Whole electrons as constraints: triplet PS⁻ as its bond stretches, (8e, 6o)

The bond length is set to r = 2.01, 4, 5 and 6.4 Å. At each point H is the Coulomb Hamiltonian of 8 electrons in the 6 active orbitals of a ³A₂ CASSCF/cc-pVDZ solution, with 12 inner orbitals (8 a₁, 2 b₁, 2 b₂) kept full. This finite model is defined by its integrals in double precision, and its lower bounds say nothing about the continuum.

The active orbitals are rotated to diagonalize their Löwdin population on one side of the bond, A (P), assigned to A if that exceeds ½, and made natural within each side. At 6.4 Å, A has orbitals 1, 2 and 3 of these (C2v labels):
1 (a₁): P 3pσ
2 (b₁): P 3pπ
3 (b₂): P 3pπ
4 (b₁): S 3pπ
5 (b₂): S 3pπ
6 (a₁): S 3pσ

E(r) is H's lowest triplet eigenvalue, in millihartree (mEh) from −738.318 hartree, and the stretching energy is E(6.4 Å) − E(2.01 Å). Do the density-matrix lower bounds share out fractions of an electron, and what does it buy to forbid that?

Energy bounds are rounded outwards (lower ones down, upper ones up). The gaps and percentages that follow come from the printed numbers, and are rounded up where marked ≤.

⟨H⟩ is linear in the one- and two-electron density matrices (the moments), so its minimum under conditions that every state obeys is a lower bound, here certified in interval arithmetic. The minimizing moments are called the optimum. With annihilators a, occupations n = a†a and their total N, ⟨B†B⟩ ≥ 0 for any linear combination B of monomials aa (D), a†a† (Q) or a†a (G). For aaa (T1) or a†aa (T2), the three-electron terms cancel in ⟨B†B + BB†⟩ ≥ 0. With S_z = S = 1, the sum rules are ⟨X(N↑ − 5)⟩ = ⟨X(N↓ − 3)⟩ = ⟨XS₊⟩ = 0 for X = 1 or a†a.

A count K, meaning a sum of occupations with integer coefficients, has integer eigenvalues, so ⟨(K − j)(K − j − 1)⟩ ≥ 0 for every whole j. This cut is linear in the moments. It says that if ⟨K⟩ has the fractional part f, then K's variance is at least f(1 − f), where G only asks for 0.

Full CI gives a numerically exact trial state Ψ, and a stretching energy of 104.633 mEh. Each lower bound below is followed by its gap to the trial energy, as a share of that. N_A counts the active electrons on A, and is listed by its mean and variance (rounded and uncertified). A ! marks a variance that no state could have.
r | E ≤ | N_A in Ψ | E ≥ by DQG | its N_A | E ≥ by DQG+T1+T2 | its N_A
2.01 Å | 0.474 | 3.393, 0.549 | −0.203 (0.65%) | 3.397, 0.539 | 0.391 (0.079%) | 3.394, 0.546
4 Å | 100.838 | 3.022, 0.026 | 90.42 (10%) | 3.237, 0.016 ! | 97.60 (3.1%) | 3.197, 0.026 !
5 Å | 104.359 | 3.002, 0.002 | 87.46 (16%) | 3.268, 0.002 ! | 96.29 (7.7%) | 3.254, 0.007 !
6.4 Å | 105.107 | 3.000, 0.000 | 83.4 (21%) | 3.288, 0.000 ! | 92.72 (12%) | 3.287, 0.005 !
So at 6.4 Å, DQG and DQG+T1+T2 share the charge between the sides as no state or mixture of states could.

At 6.4 Å, Ψ has the leading weights |111221⟩ 1.00 (digits are occupations), and the mean occupations 1.00, 1.00, 1.00, 2.00, 2.00, 1.00. The DQG optimum has 1.07, 1.11, 1.11, 1.68, 1.68, 1.35. Another triplet lies within 1 mEh of Ψ, so a difference in occupations need not be an error. A search over coefficients 0 and ±1 now adds, one at a time, cuts that are violated by over 0.001 (n with no arrow counts both spins). Each line describes the optimum under the cuts above it, only the first few are shown, and a sum marked ≈ was taken before rounding. From DQG, each line's cut is the best of up to six tried, except an opening one for N_A.

From DQG, where E ≥ 83.4:
K = N_A = n₁ + n₂ + n₃ has the mean 1.071 + 1.109 + 1.109 ≈ 3.288 and, from its terms' variances and covariances, the variance 0.066 + 0.097 + 0.097 + 2(−0.033 − 0.033 − 0.063) ≈ 0.000, below 0.288×0.712 = 0.205 (in Ψ, 3.000 and 0.000). Imposing ⟨(K − 3)(K − 4)⟩ ≥ 0 gives E ≥ 105.106, with 99.995% of the gap closed.

From DQG+T1+T2, where E ≥ 92.72:
K = N_A = n₁ + n₂ + n₃ has the mean 3.287 and the variance 0.005, below 0.287×0.713 = 0.205 (in Ψ, 3.000 and 0.000). Imposing ⟨(K − 3)(K − 4)⟩ ≥ 0 gives E ≥ 105.106, with 99.99% of the gap closed.

At 4 Å, the orbitals are 1 [P 3pσ, a₁], 2 [P 3pπ, b₁], 3 [P 3pπ, b₂], 4 [S 3pπ, b₁], 5 [S 3pπ, b₂] and 6 [S 3pσ, a₁], with the first 3 on A. Ψ has the leading weights |111221⟩ 0.974, |211220⟩ 0.021, |011222⟩ 0.0021, |112211⟩ 0.0010, and the mean occupations 1.02, 1.00, 1.00, 2.00, 2.00, 0.98. The DQG optimum has 1.09, 1.08, 1.08, 1.70, 1.70, 1.36.

From DQG, where E ≥ 90.42:
K = N_A = n₁ + n₂ + n₃ has the mean 1.085 + 1.076 + 1.076 ≈ 3.237 and, from its terms' variances and covariances, the variance 0.085 + 0.071 + 0.071 + 2(−0.036 − 0.036 − 0.033) ≈ 0.016, below 0.237×0.763 = 0.181 (in Ψ, 3.022 and 0.026). Imposing ⟨(K − 3)(K − 4)⟩ ≥ 0 gives E ≥ 99.959, with 92% of the gap closed.
K = n₂ + n₃ has the mean 2.0146 and the variance 0.0081, below 0.0146×0.9854 = 0.0144 (in Ψ, 2.0023 and 0.0023). Imposing ⟨(K − 2)(K − 3)⟩ ≥ 0 gives E ≥ 99.984, with 92% of the gap closed so far.

From DQG+T1+T2, where E ≥ 97.60:
K = N_A = n₁ + n₂ + n₃ has the mean 3.197 and the variance 0.026, below 0.197×0.803 = 0.158 (in Ψ, 3.022 and 0.026). Imposing ⟨(K − 3)(K − 4)⟩ ≥ 0 gives E ≥ 100.620, with 93% of the gap closed.
K = n₁↓ + n₂ + n₃ has the mean 2.1342 and the variance 0.1143, below 0.1342×0.8658 = 0.1162 (in Ψ, 2.1237 and 0.1090). Imposing ⟨(K − 2)(K − 3)⟩ ≥ 0 gives E ≥ 100.639, with 94% of the gap closed so far.

The lower bounds after a few rounds of such cuts, with the share of each gap that the cut for N_A alone closes, and that all of them close (– if the search found none violated by over 0.001, or there was no gap):
r | DQG and cuts | N_A alone | all cuts | DQG+T1+T2 and cuts | N_A alone | all cuts
2.01 Å | −0.203 (0.65%) | – | – | 0.391 (0.079%) | – | –
4 Å | 99.986 (0.81%) | 92% (E ≥ 99.959) | 92% | 100.651 (0.18%) | 93% (E ≥ 100.620) | 94%
5 Å | 104.287 (0.069%) | 99.6% (E ≥ 104.287) | 99.6% | 104.335 (0.023%) | 99.7% (E ≥ 104.335) | 99.7%
6.4 Å | 105.106 (≤ 0.00096%) | 99.995% (E ≥ 105.106) | 99.995% | 105.106 (≤ 0.00096%) | 99.99% (E ≥ 105.106) | 99.99%

At 6.4 Å, DQG with cuts (0.4 s, the whole search included) is tighter than DQG+T1+T2 without (1.1 s). In this orbital space the stretching energy is at least 83.4 − 0.474 = 82.926 mEh by DQG, and at least 105.106 − 0.474 = 104.632 by DQG+T1+T2 and cuts.